Consistent marginals for the spin-½ Heisenberg comb with a field along x

Each cell n ∈ ℤ has spins aₙ and bₙ of length ½ (ħ = 1), and

H = Σₙ [aₙ·aₙ₊₁ + 0.5 aₙ·bₙ − 0.75 (aˣₙ + bˣₙ)].

Bound the ground-state energy per cell, e, by requiring a cluster's density matrix to look translation invariant.

Gaps and percentages come from the printed, rounded numbers, unless stated otherwise.

On the consecutive sites a₁, b₁, a₂, b₂, a₃, b₃ (written a₁…b₃), sharing each term equally among its copies gives

K = (1/2) (a₁·a₂ + a₂·a₃) + (1/6) (a₁·b₁ + a₂·b₂ + a₃·b₃) − (1/4) (aˣ₁ + aˣ₂ + aˣ₃ + bˣ₁ + bˣ₂ + bˣ₃),

whose translates add up to H. The lowest of the 64 levels of K is −(14 + √85)/24 ≈ −0.9675. So e ≥ −0.9675 (bounds are verified and rounded outwards). Averaged over translations, the true state has the same reduced density matrix (marginal) on a₁…b₂ and a₂…b₃, and minimizing ⟨K⟩ under that condition raises the bound to −0.9108. To see what matters, each row below requires one more operator to have the same mean on all its copies in the cluster. Each was picked for its gain and simplicity, from up to 13 tried at that step. Any last rows that gained almost nothing are left out.

operator | copies' means in the previous optimal density matrix | e ≥ | part of the full gain so far | lost if only this row is dropped (from unrounded values)
aˣₙ | 0.34, −0.16, 0.34 | −0.9161 | 91% | 6%
aˣₙbˣₙ | 0.016, 0.028, 0.016 | −0.9141 | 94% | 3%
bᶻₙaᶻₙ₊₁ | 0.025, 0.040 | −0.9140 | 94% | 2%
aʸₙbʸₙ₊₁ | 0.048, 0.026 | −0.9133 | 96% | 0.4%
aʸₙaˣₙ₊₁bʸₙ₊₁ | 0.015, 0.009 | −0.9130 | 96% | 0.9%
aᶻₙbᶻₙ | −0.046, −0.034, −0.039 | −0.9126 | 97% | 0.8%

The multipliers of these conditions add terms that cancel between translates. Rounded, they give the certificate

K′ = 0.5 a₁·a₂ + 0.5 a₂·a₃ + 0.16 a₁·b₁ + 0.18 a₂·b₂ + 0.16 a₃·b₃ − 0.08 aˣ₁ − 0.65 aˣ₂ − 0.02 aˣ₃ − 0.24 bˣ₁ − 0.27 bˣ₂ − 0.24 bˣ₃ − 0.18 aˣ₁bˣ₁ + 0.5 aˣ₂bˣ₂ − 0.32 aˣ₃bˣ₃ − 0.1 bᶻ₁aᶻ₂ + 0.1 bᶻ₂aᶻ₃ + 0.04 aʸ₁bʸ₂ − 0.04 aʸ₂bʸ₃ + 0.16 aʸ₁aˣ₂bʸ₂ − 0.16 aʸ₂aˣ₃bʸ₃ − 0.06 aᶻ₁bᶻ₁ + 0.08 aᶻ₂bᶻ₂ − 0.02 aᶻ₃bᶻ₃.

The lowest of the 64 levels of K′ is −0.91534. So e ≥ −0.9154. The last row's −0.9126 uses the multipliers before rounding, and the full −0.9108 uses all the conditions, in separate certificates.

Matrix-product states of bond dimension χ give e ≤ −0.840 (χ = 2), −0.853 (χ = 4), −0.854 (χ = 8) and −0.855 (χ = 16 to 32). The best product state found has −0.677, so the correlation energy is about 0.178. The table's three lower bounds impose no condition, equal means for the terms of H, and equal marginals. The gap from the third to −0.855 is given relative to the correlation energy.

best cluster tried of each length | states | no condition | terms of H | marginals | gap | time
a₁b₁a₂ | 8 | −1.171 | −1.150 | −1.150 | 166% | 0.2 s
a₁…b₂ | 16 | −1.141 | −1.141 | −1.141 | 161% | 0.01 s
a₁…a₃ | 32 | −0.999 | −0.917 | −0.915 | 34% | 0.02 s
a₁…b₃ | 64 | −0.9675 | −0.915 | −0.9108 | 31% | 0.04 s
a₁…a₄ | 128 | −0.952 | −0.905 | −0.900 | 25% | 0.2 s
a₁…b₄ | 256 | −0.939 | −0.904 | −0.900 | 25% | 3 s

Hence −0.900 ≤ e ≤ −0.855. The lower bound comes from the marginals on a₁…b₄, by a separate certificate that is not printed. On a₁…b₄, operators outside H close 8% of the gap left at −0.904.

uncertified mean (a selection) | optimum on 6 spins | on 8 | trial state
aₙ·aₙ₊₁ | −0.471 | −0.478 | −0.416
aₙ·bₙ | −0.035 | −0.092 | −0.070
aˣₙ | 0.074 | 0.019 | 0.061
bˣₙ | 0.489 | 0.481 | 0.478
aˣₙbˣₙ | 0.032 | 0.001 | 0.021
bᶻₙaᶻₙ₊₁ | 0.028 | 0.036 | 0.032
aʸₙbʸₙ₊₁ | 0.028 | 0.036 | 0.032
aʸₙaˣₙ₊₁bʸₙ₊₁ | 0.013 | 0.015 | 0.013

The optimum has entropy 0.89 bits on a₁…b₃ but 1.18 on a₁…b₂, a drop that no translation-invariant state can have. On a₁…b₄ the drop is 1.0 bits.

With coefficient g on O = aˣₙ + bˣₙ, equal marginals within a₁…a₄ and freshly optimized trial states with χ ≤ 16 give:

g | e ≥ | e ≤ | product state | gap | ⟨O⟩ at the optimum | in the trial state
−0.375 | −0.713 | −0.667 | −0.479 | 24% | 0.497 | 0.446
−0.75 | −0.900 | −0.855 | −0.677 | 25% | 0.500 | 0.539
−1.125 | −1.100 | −1.068 | −0.921 | 22% | 0.579 | 0.599
−1.5 | −1.333 | −1.305 | −1.202 | 27% | 0.666 | 0.665
−2.25 | −1.8828 | −1.8765 | −1.8751 | 450% | 0.749 | 0.924